Casimir inequalities for a spin-(1, ½, 1, 1) Heisenberg strip with four sites, one triangle and two pendant spins per cell

Each cell n ∈ ℤ has spins aₙ, bₙ, cₙ and dₙ of lengths 1, ½, 1 and 1 (ħ = 1), and

H = Σₙ [aₙ·bₙ + 4 (aₙ·cₙ + cₙ·aₙ₊₁ + aₙ·aₙ₊₁) + cₙ·dₙ].

Bound the ground-state energy per cell, e, in exact rationals by adding angular momenta.

Bounds and percentage ranges are rounded outwards (lower ends down, upper ends up). The gap and percentages come from the printed bounds.

Averaged over n, let x = ⟨aₙ·bₙ⟩, y = ⟨aₙ·cₙ + cₙ·aₙ₊₁⟩/2, z = ⟨aₙ·aₙ₊₁⟩ and u = ⟨cₙ·dₙ⟩, so that e = x + 8y + 4z + u. A block here is two groups of spins, with one coupling inside each and one between them. The pairs in a group of total length A add up to [A(A + 1) − Σs(s + 1)]/2, and groups of lengths A ≥ B have a scalar product in [−B(A + 1), AB]. A block's lowest level, averaged over its images under the lattice's symmetries, is a linear inequality on the means, and a linear program combines these.

Single bonds give x ≥ −1, y ≥ −2, z ≥ −2 and u ≥ −2, so e ≥ −1 − 16 − 8 − 2 = −27.

Blocks of three spins:
- (a₁ + c₁ + a₂)² ≥ 0 puts its three pairs' sum at or above (0 − 3×2)/2, so 2y + z ≥ −3 (the last optimum had −6).
Then e = x + 4(2y + z) + u ≥ −1 − 12 − 2 = −15. An optimal point is x = −1, y = −1, z = −1, u = −2. Such blocks of four, five or six gain nothing in x, y, z and u alone.

Bring in the uncoupled p = ⟨aₙ·dₙ + dₙ·aₙ₊₁⟩/2, which must cancel in the end:
- With a₁ + d₁ + a₂ of length 0, 1, 2 or 3, 2 c₁·(a₁ + d₁ + a₂) + a₁·d₁ + a₁·a₂ + d₁·a₂ is at least 0 − 3 = −3, −4 − 2 = −6, −6 + 0 = −6 or −8 + 3 = −5, so 4y + z + 2u + 2p ≥ −6.
- With a₁ + a₂ of length 0, 1 or 2, −d₁·(a₁ + a₂) + a₁·a₂ is at least 0 − 2 = −2, −1 − 1 = −2 or −2 + 1 = −1, so z − 2p ≥ −2.
Then e = x + 3(2y + z) + (1/2)(4y + z + 2u + 2p) + (1/2)(z − 2p) ≥ −1 − 9 − 3 − 1 = −14. An optimal point is x = −1, y = −1, z = −1, u = −1, p = 1/2.

Bring in the uncoupled q = ⟨cₙ·cₙ₊₁⟩, r = ⟨aₙ·cₙ₊₁ + cₙ·aₙ₊₂⟩/2 and t = ⟨aₙ·aₙ₊₂⟩, which must cancel in the end:
- With a₁ + d₁ + a₂ of length 0, 1, 2 or 3, 3 c₁·(a₁ + d₁ + a₂) + a₁·d₁ + a₁·a₂ + d₁·a₂ is at least 0 − 3 = −3, −6 − 2 = −8, −9 + 0 = −9 or −12 + 3 = −9, so 6y + z + 3u + 2p ≥ −9.
- With a₁ + c₁ + c₂ + a₃ of length 0, 1, 2, 3 or 4, 2 a₂·(a₁ + c₁ + c₂ + a₃) + a₁·c₁ + a₁·c₂ + a₁·a₃ + c₁·c₂ + c₁·a₃ + c₂·a₃ is at least −4, −7, −7, −6 or −4, so 6y + 4z + q + 2r + t ≥ −7.
- With a₁ + c₁ + c₂ + a₃ of length 0, 1, 2, 3 or 4, 3 a₂·(a₁ + c₁ + c₂ + a₃) + a₁·c₁ + a₁·c₂ + a₁·a₃ + c₁·c₂ + c₁·a₃ + c₂·a₃ is at least −4, −9, −10, −10 or −9, so 8y + 6z + q + 2r + t ≥ −10.
- With a₁ + c₁ and c₂ + a₃ of lengths (0, 0), (0, 1), (0, 2), (1, 0), (1, 1), (1, 2), (2, 0), (2, 1) or (2, 2), −3 (a₁ + c₁)·(c₂ + a₃) + a₁·c₁ + 3 c₂·a₃ is at least −8, −5, 1, −7, −7, −4, −5, −8 or −8, so 4y − 3q − 6r − 3t ≥ −8.
- With a₁ + a₂ of length 0, 1 or 2, −2 d₁·(a₁ + a₂) + a₁·a₂ is at least 0 − 2 = −2, −2 − 1 = −3 or −4 + 1 = −3, so z − 4p ≥ −3.
Then e = x + (1/3)(6y + z + 3u + 2p) + (1/2)(6y + 4z + q + 2r + t) + (1/4)(8y + 6z + q + 2r + t) + (1/4)(4y − 3q − 6r − 3t) + (1/6)(z − 4p) ≥ −1 − 3 − 7/2 − 5/2 − 2 − 1/2 = −25/2 = −12.5. An optimal point is x = −1, y = −11/10, z = −2/5, u = −11/10, p = 13/20, q = −1/10, r = 1, t = −7/10.

All two-group blocks of up to six among nine consecutive spins (ordered a₁, b₁, c₁, d₁, a₂, …), with 22 unknowns, give e ≥ −11.8928 from 7 inequalities, a separate certificate that is not printed. The uncoupled p, q, r and t were picked with hindsight, by trying subsets of the means in this program's certificate.

From above, take products of blocks in which two groups at full length are coupled to their least total spin. The projection theorem gives the moments, and a bond between blocks has their product. Periods of 1 and 2 cells were searched.
- Single spins, repeated every cell: point a₁, d₁ up and b₁, c₁ down. Then x = −1/2, y = −1, z = 1 and u = −1, so e ≤ −11/2 = −5.5.
- Pairs, repeated every cell: couple a₁ with c₁ to a singlet, so that ⟨a₁·c₁⟩ = −2; point b₁, d₁ up. Then x = 0, y = (−2 + 0)/2 = −1, z = 0 and u = 0, so e ≤ −8.
- Up to five spins, repeated every two cells: couple d₁ + a₂ (spin 2) with c₁ to total spin 1, pointing down, so that, for example, ⟨c₁·d₁⟩ = −3/2, ⟨dᶻ₁⟩ = −3/4 and ⟨cᶻ₁⟩ = 1/2; likewise d₂ + a₃ with c₂, pointing up; point b₂ up and b₁ down. Then x = −3/8, y = (2×3/8 − 2×3/2)/4 = −9/16, z = −9/16 and u = −3/2, so e ≤ −69/8 = −8.625.

Numerically, locally translation-invariant density matrices on 8 spins certify e ≥ −11.618 (1 s for the best cluster tried), and a matrix-product state of bond dimension 32 certifies e ≤ −10.481 (2 s). The gap between the rational bounds −11.8928 (from all two-group blocks) and −69/8 is 3.27, about 31% of |e| ≈ 10.481. By the numerical bounds, the rational lower bound's own error is 8 to 44% of that gap.

The matrix-product state has x = −0.5419, y = −0.8483, z = −0.4700, u = −1.2732, p = 0.5035, q = 0.1901, r = 0.2791 and t = −0.0119 (uncertified). Its excess over −25/2, which includes its own error, is the sum of each inequality's slack times its multiplier:

inequality | slack | multiplier | product
x ≥ −1 | 0.4581 | 1 | 0.4581
6y + z + 3u + 2p ≥ −9 | 0.6276 | 1/3 | 0.2092
6y + 4z + q + 2r + t ≥ −7 | 0.7666 | 1/2 | 0.3833
8y + 6z + q + 2r + t ≥ −10 | 1.1300 | 1/4 | 0.2825
4y − 3q − 6r − 3t ≥ −8 | 2.3976 | 1/4 | 0.5994
z − 4p ≥ −3 | 0.5160 | 1/6 | 0.0860

These products, from the rounded means, add up to 2.0185.